A contact force in a linear-plus-cubic potential

A particle on the line has H = −d²/dx² − (1/2)δ(x) + V with V = 9|x|³ − |x|/2 (ħ²/2m = 1). Enclose its lowest energy E₀.

Bounds are rounded outwards (lower ones down, upper ones up). Gaps and percentages come from the rounded numbers as printed.

The ground state is even, so work on x > 0. The energy is ∫(ψ′² + Vψ²) − (1/4)ψ(0)². Completing the square with any W gives ∫((ψ′ + Wψ)² + Uψ²), with U = V + W′ − W², plus a boundary term. The boundary term is (W(0) − 1/4)ψ(0)², so W(0) = 1/4 gives E₀ ≥ inf U.

For W = 1/4, U = 9x³ − x/2 − 1/16, and
  U + 1/8 = 9x³ − x/2 + 1/16 = (x − 1/6)²(9x + 9/4) + 3x²/4 ≥ 0
so E₀ ≥ −1/8 = −0.125.

With W = 1/4 + ax, inf U is largest near a = 2.04. For W = 1/4 + 2x, U = 9x³ − x/2 + 2 − (4x² + x + 1/16), and
  U − 5/4 = 9x³ − 4x² − 3x/2 + 11/16 = 9x(x − 5/12)² + (7/2)(x − 7/16)² + 9/512 ≥ 0
so E₀ ≥ 5/4 = 1.25.

Upper bound. In this form of the energy a trial state needs no condition at 0. Take ψ = (1 + 3x)φ with φ = e^(−3x), so that ψ′/φ = −9x. Averaging over the normalized φ², ⟨xⁿ⁺¹⟩/⟨xⁿ⟩ = (n + 1)/6, so ⟨x⟩ = 1/6, ⟨x²⟩ = 1/18, ⟨x³⟩ = 1/36, ⟨x⁴⟩ = 1/54 and ⟨x⁵⟩ = 5/324. Then
  norm = ⟨9x² + 6x + 1⟩ = 1/2 + 1 + 1 = 5/2
  kinetic = ⟨81x²⟩ = 9/2
  potential = ⟨81x⁵ + 54x⁴ + 9x³/2 − 3x² − x/2⟩ = 5/4 + 1 + 1/8 − 1/6 − 1/12 = 17/8
Also ψ(0)²/∫φ² = 6, so E₀ ≤ (9/2 + 17/8 − 3/2)/(5/2) = 41/20 = 2.05.

Take ψ = (1 + 4x + 12x²)φ with φ = e^(−9x/2), so that ψ′/φ = −54x² + 6x − 1/2. Averaging over the normalized φ², ⟨xⁿ⁺¹⟩/⟨xⁿ⟩ = (n + 1)/9, so ⟨x⟩ = 1/9, ⟨x²⟩ = 2/81, ⟨x³⟩ = 2/243, ⟨x⁴⟩ = 8/2187, ⟨x⁵⟩ = 40/19683, ⟨x⁶⟩ = 80/59049 and ⟨x⁷⟩ = 560/531441. Then
  norm = ⟨144x⁴ + 96x³ + 40x² + 8x + 1⟩ = 128/243 + 64/81 + 80/81 + 8/9 + 1 = 1019/243
  kinetic = ⟨2916x⁴ − 648x³ + 90x² − 6x + 1/4⟩ = 32/3 − 16/3 + 20/9 − 2/3 + 1/4 = 257/36
  potential = ⟨1296x⁷ + 864x⁶ + 288x⁵ + 24x⁴ − 11x³ − 4x² − x/2⟩ = 8960/6561 + 2560/2187 + 1280/2187 + 64/729 − 22/243 − 8/81 − 1/18 = 38899/13122
Also ψ(0)²/∫φ² = 9, so E₀ ≤ (257/36 + 38899/13122 − 9/4)/(1019/243) < 1.873.

So 1.250 ≤ E₀ ≤ 1.873, a gap of 32% of the height above the sum of min V and the bare contact level (1.92). Numerically (uncertified) E₀ ≈ 1.8092. On the same scale the lower bounds −0.125 and 1.250 miss it by 101% and 29%, and the upper bounds 2.050 and 1.873 by 13% and 3.3%.